A correlation in the hard-core lattice gas on the kagome lattice

The infinite kagome lattice has sites A, B and C in each cell (x,y). The bonds are A–B, A–B(−1,0), A–C, A–C(0,−1), B–C, B–C(1,−1) and their translates, where a bare letter means cell 0. Each site holds n = 0 or 1 particles. The Boltzmann weight has a factor (1 − nᵢnⱼ) for each bond. Bound ⟨nᵢnⱼ⟩ on sites B and B(1,0), averaged over the lattice's symmetries, in any periodic Gibbs state.

Bounds are rounded outwards (lower ones down, upper ones up), and the gaps between them come from the printed numbers.

Averaging over lattice symmetries keeps a state Gibbs. In a Gibbs state any finite set of free sites has Boltzmann probabilities given its boundary (the Dobrushin–Lanford–Ruelle equations), but the boundary's distribution is unknown. So any quantity's average lies between its least and greatest conditional mean, and terms that average to zero by symmetry may be added to it first. The tables give these conditional means, with one boundary state for each distinct row of means, and in each ⟨X⟩ is the wanted average. Boundary states that break an exclusion, or leave the free sites no allowed state, cannot occur and are left out.

Let site 0 = A be free, with the boundary 1 = B, 2 = B(−1,0), 3 = C, 4 = C(0,−1). Take X = (n₁n₂ + n₃n₄)/2, Y = n₀ and V = (n₁ + n₂ + n₃ + n₄)/4. By symmetry ⟨Y⟩ = ⟨V⟩.
boundary | odds 0:1 | X | Y | V | X + (1/2)(Y − V)
0000 | 1:1 | 0 | 1/2 | 0 | 1/4
0001 | 1:0 | 0 | 0 | 1/4 | −0.125
0011 | 1:0 | 1/2 | 0 | 1/2 | 1/4
0110 | 1:0 | 0 | 0 | 1/2 | −0.250
X is least at 0000, 0001 and 0110, so ⟨X⟩ ≥ 0. X + (1/2)(Y − V) is greatest at 0000 and 0011, so ⟨X⟩ ≤ 1/4.

Let sites 0 = B(−1,0) and 1 = A be free, with the boundary 2 = A(−1,0), 3 = C(−1,0), 4 = C(0,−1), 5 = B, 6 = C. Take X = (n₀n₅ + n₁n₂)/2, Y = (n₀ + n₁)/2, V = (n₂ + n₅)/2 and W = n₄. By symmetry ⟨Y⟩ = ⟨V⟩ and ⟨Y⟩ = ⟨W⟩.
boundary | odds 00:01:10 | X | Y | V | W | X + (4/9)(Y − V) − (1/9)(Y − W)
00000 | 1:1:1 | 0 | 1/3 | 0 | 0 | 1/9
00001 | 1:0:1 | 0 | 1/4 | 0 | 0 | 0.083
00010 | 1:0:1 | 1/4 | 1/4 | 1/2 | 0 | 1/9
00100 | 1:0:0 | 0 | 0 | 0 | 1 | 1/9
00110 | 1:0:0 | 0 | 0 | 1/2 | 1 | −0.111
01001 | 1:0:0 | 0 | 0 | 0 | 0 | 0
01010 | 1:0:0 | 0 | 0 | 1/2 | 0 | −0.222
10010 | 1:0:0 | 0 | 0 | 1 | 0 | −0.444
10110 | 1:0:0 | 0 | 0 | 1 | 1 | −0.333
X is least at 00000, 00001 and six other rows, so ⟨X⟩ ≥ 0. X + (4/9)(Y − V) − (1/9)(Y − W) is greatest at 00000, 00010 and 00100, so ⟨X⟩ ≤ 1/9.

Let sites 0 = C(0,−1), 1 = B(−1,0) and 2 = A be free, with the boundary 3 = A(0,−1), 4 = B(0,−1), 5 = A(−1,0), 6 = C(−1,0), 7 = B, 8 = C. Take X = (n₀n₆ + n₀n₈ + n₁n₄ + n₁n₇ + n₂n₃ + n₂n₅)/6, Y = (n₀ + n₁ + n₂)/3 and V = (n₃ + n₄ + n₅ + n₆ + n₇ + n₈)/6. By symmetry ⟨Y⟩ = ⟨V⟩.
boundary | odds 000:001:010:100 | X | Y | V | X + (2/5)(Y − V)
000000 | 1:1:1:1 | 0 | 1/4 | 0 | 1/10
000001 | 1:0:1:1 | 1/18 | 2/9 | 1/6 | 0.078
000101 | 1:0:0:1 | 1/6 | 1/6 | 1/3 | 1/10
000110 | 1:0:0:1 | 1/12 | 1/6 | 1/3 | 0.017
001010 | 1:0:0:1 | 0 | 1/6 | 1/3 | −0.067
010101 | 1:0:0:0 | 0 | 0 | 1/2 | −0.200
X is least at 000000, 001010 and 010101, so ⟨X⟩ ≥ 0. X + (2/5)(Y − V) is greatest at 000000 and 000101, so ⟨X⟩ ≤ 1/10.

Using every such identity gives a linear program for the boundary states' probabilities. Each row below adds one set of free sites, which replaces any that it contains. Gaps are relative to |⟨nᵢnⱼ⟩|, which is 0.0493 at the last row's midpoint.
region added | unknowns | ⟨nᵢnⱼ⟩ ≥ | ⟨nᵢnⱼ⟩ ≤ | gap | time
each single site | 4 | 0.000 | 0.250 | 507% | 0.01 s
B(−1,0), A | 12 | 0.000 | 0.101 | 205% | 0.01 s
A, B, A(1,0) | 21 | 0.027 | 0.101 | 150% | 0.02 s
C(0,−1), B(−1,0), A | 28 | 0.027 | 0.100 | 148% | 0.03 s
B(−1,0), A, B, A(1,0) | 49 | 0.033 | 0.069 | 73% | 0.05 s
B(0,−1), C(0,−1), A(1,−1), A, B | 95 | 0.038 | 0.059 | 43% | 0.1 s
B(0,−1), C(0,−1), A(1,−1), C(1,−1), A, B | 62 | 0.038 | 0.059 | 43% | 0.07 s
A, B, C, A(1,0), C(1,0), A(0,1), B(0,1) | 94 | 0.044 | 0.055 | 22% | 0.1 s
A, B, C, A(1,0), C(1,0), A(0,1), B(0,1), A(1,1) | 85 | 0.0456 | 0.0543 | 18% | 0.1 s
A, B, C, A(1,0), B(1,0), C(1,0), A(0,1), B(0,1), C(0,1) | 87 | 0.0460 | 0.0525 | 13% | 0.1 s

In row 10, the range is [0.0000, 0.0770] from one region and its own symmetries alone, [0.0390, 0.0565] with identities between single sites and [0.0448, 0.0530] with those between pairs. The largest shifts, in total variation, that each neighbour alone can cause in a site's distribution sum to as much as 4×1/2 = 2.00, so Dobrushin's criterion does not apply. With an added weight w^(nᵢ) for each site, row 10 gives [0.0407, 0.0451] at w = 4/5, [0.0429, 0.0480] at w = 7/8, [0.0491, 0.0570] at w = 8/7 and [0.0512, 0.0601] at w = 5/4.